Five particles on a line with contact forces, of masses 1, 1, 2, 2 and ∞

In the 1D continuum (ħ = 1), five particles with masses 1, 1, 2, 2 and ∞ have
H = p₁²/2 + p₂²/2 + p₃²/4 + p₄²/4 − 4δ(x₁₂) − δ(x₁₃) − δ(x₁₄) − 6δ(x₁₅) − δ(x₂₃) − δ(x₂₄) − 6δ(x₂₅) − 6δ(x₃₄) − 3δ(x₃₅) − 3δ(x₄₅).
E is the bottom of the spectrum, with particle 5 fixed, with no exchange symmetry imposed. Here xᵢⱼ = xᵢ − xⱼ.

Final and intermediate bounds are rounded outwards (lower ones down, upper ones up). Percentage gaps come from the printed bounds.

1. Pairs. If the momentum k is conjugate to a separation x, the lowest level of ak² − gδ(x) is −g²/(4a). A sum of such terms is at least the sum of their minima, and repulsions can be dropped. If each particle splits its kinetic energy equally among its pairs, they get a = 1/4, 3/16, 3/16, 1/8, 3/16, 3/16, 1/8, 1/8, 1/16, 1/16, and E ≥ −(16/(1/4) + 4/(3/16) + 3·36/(1/8) + 2·9/(1/16))/4 = −928/3 ≥ −309.4.

2. Local energy. The kinks of ψ = exp(−(2/3)(3|x₁₂| + |x₁₃| + |x₁₄| + 9|x₁₅| + |x₂₃| + |x₂₄| + 9|x₂₅| + 9|x₃₄| + 9|x₃₅| + 9|x₄₅|)) cancel every δ. With the particles in a given order, ψ decays along each gap at a rate that sums the coefficients across it. Let Q = Σ (change of rate at a particle)²/(its mass). With rates in units of 2/3, Hψ/ψ = −(2/9)Q. Up to symmetry, with relative multiplicities marked ×, the orders are
12345 (×2): rates 14, 22, 38, 36; Q = 14² + 8² + 16²/2 + 2²/2 = 390
12354 (×2): rates 14, 22, 38, 20; Q = 14² + 8² + 16²/2 + 20²/2 = 588
12534 (×2): rates 14, 22, 22, 20; Q = 14² + 8² + 2²/2 + 20²/2 = 462
13245 (×2): rates 14, 32, 38, 36; Q = 14² + 18²/2 + 6² + 2²/2 = 396
13254 (×2): rates 14, 32, 38, 20; Q = 14² + 18²/2 + 6² + 20²/2 = 594
13425 (×2): rates 14, 32, 32, 36; Q = 14² + 18²/2 + 4² = 374
13452 (×2): rates 14, 32, 32, 14; Q = 14² + 18²/2 + 14² = 554
13524 (×2): rates 14, 32, 32, 20; Q = 14² + 18²/2 + 12² + 20²/2 = 702
13542: rates 14, 32, 32, 14; Q = 14² + 18²/2 + 18²/2 + 14² = 716
15234 (×2): rates 14, 32, 22, 20; Q = 14² + 10² + 2²/2 + 20²/2 = 498
15324 (×2): rates 14, 32, 32, 20; Q = 14² + 12² + 20²/2 = 540
31245 (×2): rates 20, 32, 38, 36; Q = 20²/2 + 12² + 6² + 2²/2 = 382
31254 (×2): rates 20, 32, 38, 20; Q = 20²/2 + 12² + 6² + 20²/2 = 580
31425 (×2): rates 20, 32, 32, 36; Q = 20²/2 + 12² + 4² = 360
31524: rates 20, 32, 32, 20; Q = 20²/2 + 12² + 12² + 20²/2 = 688
34125 (×2): rates 20, 22, 32, 36; Q = 20²/2 + 2²/2 + 10² + 4² = 318
By Barta's inequality the worst order, 13542, gives E ≥ −(2/9)·716 = −1432/9 ≥ −159.2.

3. The same ψ as a trial state. An order's weight is its relative multiplicity (1 unless marked) over the product of its rates:
Σ weights = 2/421344 + 2/234080 + 2/135520 + 2/612864 + 2/340480 + 2/516096 + 2/200704 + 2/286720 + 1/200704 + 2/197120 + 2/286720 + 2/875520 + 2/486400 + 2/737280 + 1/409600 + 2/506880 ≤ 0.000095602,
Σ weights·Q = 780/421344 + 1176/234080 + 924/135520 + 792/612864 + 1188/340480 + 748/516096 + 1108/200704 + 1404/286720 + 716/200704 + 996/197120 + 1080/286720 + 764/875520 + 1160/486400 + 720/737280 + 688/409600 + 636/506880 ≥ 0.049896,
so E ≤ −(2/9)·0.049896/0.000095602 ≤ −115.9.

Result: −159.2 ≤ E ≤ −115.9. Relative to the trial state's total binding, 115.9, the gaps are 167% (equal shares) and 37.4% (local energy). Orders equivalent to 13542 hold 5.2% of ψ², and those equivalent to 12534, with the largest weight, hold 15.4%.

The same argument bounds each pair of fragments. Their largest Q add up to one of these values, each shown for one split:
2345 and 1: 11² + 17²/2 + 19²/2 = 446
1245 and 3: 13² + 9²/2 + 13² = 757/2
1234 and 5: 11²/2 + 3² + 3² + 11²/2 = 139
345 and 12: 18²/2 + 18²/2 + 3² + 3² = 342
245 and 13: 10² + 10²/2 + 1² + 1²/2 = 303/2
234 and 15: 10²/2 + 10²/2 + 9² = 181
125 and 34: 12² + 12² + 9²/2 + 9²/2 = 369
124 and 35: 4² + 4² + 9²/2 = 145/2
So the break-up threshold is at least −(2/9)·446 ≥ −99.2, and the cluster is bound by at least 16.7.

Second case. Five particles with masses 2, 2, 1, 1 and ∞ have
H = p₁²/4 + p₂²/4 + p₃²/2 + p₄²/2 − 3δ(x₁₂) − 6δ(x₁₃) − 6δ(x₁₄) − 2δ(x₁₅) − 6δ(x₂₃) − 6δ(x₂₄) − 2δ(x₂₅) − 2δ(x₃₄) − 2δ(x₃₅) − 2δ(x₄₅).

1. Pairs. If each particle splits its kinetic energy equally among its pairs, they get a = 1/8, 3/16, 3/16, 1/16, 3/16, 3/16, 1/16, 1/4, 1/8, 1/8, and E ≥ −(9/(1/8) + 4·36/(3/16) + 2·4/(1/16) + 4/(1/4) + 2·4/(1/8))/4 = −262.

2. Local energy. The kinks of ψ = exp(−(3|x₁₂| + 4|x₁₃| + 4|x₁₄| + 4|x₁₅| + 4|x₂₃| + 4|x₂₄| + 4|x₂₅| + |x₃₄| + 2|x₃₅| + 2|x₄₅|)) cancel every δ. With rates in units of 1, Hψ/ψ = −(1/2)Q. Up to symmetry, with relative multiplicities marked ×, the orders are
12345 (×2): rates 15, 24, 19, 12; Q = 15²/2 + 9²/2 + 5² + 7² = 227
12354 (×2): rates 15, 24, 19, 11; Q = 15²/2 + 9²/2 + 5² + 11² = 299
12534 (×2): rates 15, 24, 20, 11; Q = 15²/2 + 9²/2 + 9² + 11² = 355
13245 (×2): rates 15, 18, 19, 12; Q = 15²/2 + 3² + 1²/2 + 7² = 171
13254 (×2): rates 15, 18, 19, 11; Q = 15²/2 + 3² + 1²/2 + 11² = 243
13425 (×2): rates 15, 18, 19, 12; Q = 15²/2 + 3² + 1² + 7²/2 = 147
13452 (×2): rates 15, 18, 19, 15; Q = 15²/2 + 3² + 1² + 15²/2 = 235
13524 (×2): rates 15, 18, 18, 11; Q = 15²/2 + 3² + 7²/2 + 11² = 267
13542: rates 15, 18, 18, 15; Q = 15²/2 + 3² + 3² + 15²/2 = 243
15234 (×2): rates 15, 19, 20, 11; Q = 15²/2 + 1²/2 + 9² + 11² = 315
15324 (×2): rates 15, 19, 18, 11; Q = 15²/2 + 1² + 7²/2 + 11² = 259
31245 (×2): rates 11, 18, 19, 12; Q = 11² + 7²/2 + 1²/2 + 7² = 195
31254 (×2): rates 11, 18, 19, 11; Q = 11² + 7²/2 + 1²/2 + 11² = 267
31425 (×2): rates 11, 18, 19, 12; Q = 11² + 7²/2 + 1² + 7²/2 = 171
31524: rates 11, 18, 18, 11; Q = 11² + 7²/2 + 7²/2 + 11² = 291
34125 (×2): rates 11, 20, 19, 12; Q = 11² + 9² + 1²/2 + 7²/2 = 227
By Barta's inequality the worst order, 12534, gives E ≥ −(1/2)·355 = −177.5.

3. The same ψ as a trial state.
Σ weights = 2/82080 + 2/75240 + 2/79200 + 2/61560 + 2/56430 + 2/61560 + 2/76950 + 2/53460 + 1/72900 + 2/62700 + 2/56430 + 2/45144 + 2/41382 + 2/45144 + 1/39204 + 2/50160 ≤ 0.00052340,
Σ weights·Q = 454/82080 + 598/75240 + 710/79200 + 342/61560 + 486/56430 + 294/61560 + 470/76950 + 534/53460 + 243/72900 + 630/62700 + 518/56430 + 390/45144 + 534/41382 + 342/45144 + 291/39204 + 454/50160 ≥ 0.12563,
so E ≤ −(1/2)·0.12563/0.00052340 ≤ −120.0.

Result: −177.5 ≤ E ≤ −120.0. Relative to the trial state's total binding, 120.0, the gaps are 118% (equal shares) and 47.9% (local energy). Orders equivalent to 12534 hold 4.8% of ψ², and those equivalent to 31254, with the largest weight, hold 9.2%.

The same argument bounds each pair of fragments. Their largest Q add up to one of these values, each shown for one split:
2345 and 1: 12²/2 + 5² + 7² = 146
1245 and 3: 11²/2 + 5²/2 + 10² = 173
1234 and 5: 11²/2 + 5²/2 + 7² + 9² = 203
345 and 12: 3² + 3² + 3²/2 + 3²/2 = 27
245 and 13: 8²/2 + 6² + 4²/2 + 4² = 92
234 and 15: 8²/2 + 3² + 5² + 4²/2 = 74
125 and 34: 7²/2 + 7²/2 + 1² + 1² = 51
124 and 35: 7²/2 + 1²/2 + 8² + 2² = 93
So the break-up threshold is at least −(1/2)·203 = −101.5, and the cluster is bound by at least 18.5.

Third case. Five particles with masses 2, 2, 1, 1 and ∞ have
H = p₁²/4 + p₂²/4 + p₃²/2 + p₄²/2 − 4δ(x₁₂) − 6δ(x₁₃) − 6δ(x₁₄) − 2δ(x₁₅) − 6δ(x₂₃) − 6δ(x₂₄) − 2δ(x₂₅) + δ(x₃₄) − δ(x₃₅) − δ(x₄₅).

1. Pairs. If each particle splits its kinetic energy equally among its attractive pairs, they get a = 1/8, 11/48, 11/48, 1/16, 11/48, 11/48, 1/16, 1/6, 1/6, and E ≥ −(16/(1/8) + 4·36/(11/48) + 2·4/(1/16) + 2/(1/6))/4 = −2465/11 ≥ −224.1.

2. Local energy. The kinks of ψ = exp(−(1/2)(8|x₁₂| + 8|x₁₃| + 8|x₁₄| + 8|x₁₅| + 8|x₂₃| + 8|x₂₄| + 8|x₂₅| − |x₃₄| + 2|x₃₅| + 2|x₄₅|)) cancel every δ. With rates in units of 1/2, Hψ/ψ = −(1/8)Q. Up to symmetry, with relative multiplicities marked ×, the orders are
12345 (×2): rates 32, 48, 33, 20; Q = 32²/2 + 16²/2 + 15² + 13² = 1034
12354 (×2): rates 32, 48, 33, 17; Q = 32²/2 + 16²/2 + 15² + 17² = 1154
12534 (×2): rates 32, 48, 36, 17; Q = 32²/2 + 16²/2 + 19² + 17² = 1290
13245 (×2): rates 32, 33, 33, 20; Q = 32²/2 + 1² + 13² = 682
13254 (×2): rates 32, 33, 33, 17; Q = 32²/2 + 1² + 17² = 802
13425 (×2): rates 32, 33, 36, 20; Q = 32²/2 + 1² + 3² + 16²/2 = 650
13452 (×2): rates 32, 33, 36, 32; Q = 32²/2 + 1² + 3² + 32²/2 = 1034
13524 (×2): rates 32, 33, 33, 17; Q = 32²/2 + 1² + 16²/2 + 17² = 930
13542: rates 32, 33, 33, 32; Q = 32²/2 + 1² + 1² + 32²/2 = 1026
15234 (×2): rates 32, 36, 36, 17; Q = 32²/2 + 19² + 17² = 1162
15324 (×2): rates 32, 36, 33, 17; Q = 32²/2 + 3² + 16²/2 + 17² = 938
31245 (×2): rates 17, 33, 33, 20; Q = 17² + 16²/2 + 13² = 586
31254 (×2): rates 17, 33, 33, 17; Q = 17² + 16²/2 + 17² = 706
31425 (×2): rates 17, 33, 36, 20; Q = 17² + 16²/2 + 3² + 16²/2 = 554
31524: rates 17, 33, 33, 17; Q = 17² + 16²/2 + 16²/2 + 17² = 834
34125 (×2): rates 17, 36, 36, 20; Q = 17² + 19² + 16²/2 = 778
By Barta's inequality the worst order, 12534, gives E ≥ −(1/8)·1290 = −645/4 ≥ −161.3.

3. The same ψ as a trial state.
Σ weights = 2/1013760 + 2/861696 + 2/940032 + 2/696960 + 2/592416 + 2/760320 + 2/1216512 + 2/592416 + 1/1115136 + 2/705024 + 2/646272 + 2/370260 + 2/314721 + 2/403920 + 1/314721 + 2/440640 ≤ 0.000051570,
Σ weights·Q = 2068/1013760 + 2308/861696 + 2580/940032 + 1364/696960 + 1604/592416 + 1300/760320 + 2068/1216512 + 1860/592416 + 1026/1115136 + 2324/705024 + 1876/646272 + 1172/370260 + 1412/314721 + 1108/403920 + 834/314721 + 1556/440640 ≥ 0.042372,
so E ≤ −(1/8)·0.042372/0.000051570 = −58850/573 ≤ −102.7.

Result: −161.3 ≤ E ≤ −102.7. Relative to the trial state's total binding, 102.7, the gaps are 118% (equal shares) and 57.1% (local energy). Orders equivalent to 12534 hold 4.1% of ψ², and those equivalent to 31254, with the largest weight, hold 12.3%.

The same argument bounds each pair of fragments. Their largest Q (0 for one without attraction) add up to one of these values, each shown for one split:
2345 and 1: 24²/2 + 11² + 9² = 490
1245 and 3: 24²/2 + 8²/2 + 18² = 644
1234 and 5: 24²/2 + 8²/2 + 17² + 15² = 834
345 and 12: 1² + 3² + 8²/2 + 8²/2 = 74
245 and 13: 16²/2 + 10² + 8²/2 + 8² = 324
234 and 15: 16²/2 + 9² + 7² + 8²/2 = 290
125 and 34: 16²/2 + 16²/2 = 256
124 and 35: 16²/2 + 16² + 2² = 388
So the break-up threshold is at least −(1/8)·834 ≥ −104.3, which is too low for −102.7 to prove binding.